Delsarte–Yudin bounds for 22 quaternionic lines on ℍP³ with the long-range repulsion −r

N = 22 lines in quaternionic 4-space act as classical particles. Unit vectors x and y have the distance r = √(1 − |⟨x,y⟩|²). The energy E sums −r over all 231 pairs, and E₀ is its minimum.

Bounds are rounded outwards (lower ones down, upper ones up). Gaps come from the printed bounds.

With t = |⟨x,y⟩|², a pair has f(t) = −(1 − t)^(1/2). The zonal polynomials of ℍP³ are P₁ = (4t − 1)/3, P₂ = (15t² − 9t + 1)/7, P₃ = (55t³ − 55t² + 15t − 1)/14, P₄ = (1001t⁴ − 1430t³ + 660t² − 110t + 5)/126, … By the addition theorem, each structure factor S_k = 1 + (1/11) Σ_pairs P_k(t) is a sum of squares. For h = Σ c_k P_k,
E = 242 c₀ − 11 h(1) + Σ_pairs (f − h) + 11 Σ_(k≥1) c_k S_k,
so E₀ ≥ 242 c₀ − 11 h(1) if h ≤ f and c₁, c₂, … ≥ 0.

Where should h touch f? The uniform moments are ⟨t^j⟩ = 1/4, 1/12, … If S₁ to S_m vanished, a particle's 21 partners would have Σ t^j = 22⟨t^j⟩ − 1 = 9/2, 5/6, … up to j = m. Rule m, the Gauss or Radau quadrature for these sums, puts w partners at each root t of a polynomial. As f's derivatives are nonnegative, its Hermite interpolant there is an h ≤ f. Each has c_k ≥ 0, and proves E₀ ≥ 11 Σ w f. The last column is the rule's own 1 + Σ w P_(m+1)(t), which no real configuration can make negative. All entries are calculated from the unrounded t and w.
m | polynomial | t (w) | f(t) | lower bound | S_(m+1)
1 | 14t − 3 | 3/14 (21) | −0.8864 | −204.7596152 | 0.28
At m = 2 the rule needs w = −3.3 at t = 0. Rule 1 has S₃ = 1.3, S₄ = 0.96, S₅ = 0.95, S₆ = 1.0, S₇ = 0.99, and nothing negative up to k = 12, so by duality those degrees add nothing.

The best of 955 numerical descents has, numerically, 5 kinds of site (14 + 3 + 2 + 2 + 1), with t from 0.214 to 0.215. Its verified energy gives −204.7596152 ≤ E₀ ≤ −204.7596144. Random positions average −199.015, so the correlation energy (the amount that the upper bound saves) is 5.745. Relative to the correlation energy, the gap is 1.4×10⁻⁵% at degree 1.

Of the remaining gap of 8×10⁻⁷, Σ (f − h) supplies 98.0% (all shares are uncertified, and from unrounded values). Here the trial's pairs are assigned to the relaxed optimum's nearest shell in t:
r | partners, relaxed | partners, trial | share of gap
0.886 | 21.0 | 21 | 98.0%
The S_k supply 2.0%. Forbidding P_k at degree 1 adds the last column to the relative gap. A 0 means zero within the solvers' tolerance.
k | c_k | relaxed S_k | trial S_k | share of gap | loss
1 | 0.423 | 0 | 2.9×10⁻⁹ | 2.0% | 457%

No slack term can exceed the gap, so a ground state has every r in [0.885, 0.888] (by interval bounds on the last f − h; the trial's least is 0.886) and S₁ ≤ 8×10⁻⁷/(11c₁) ≤ 1.8×10⁻⁷.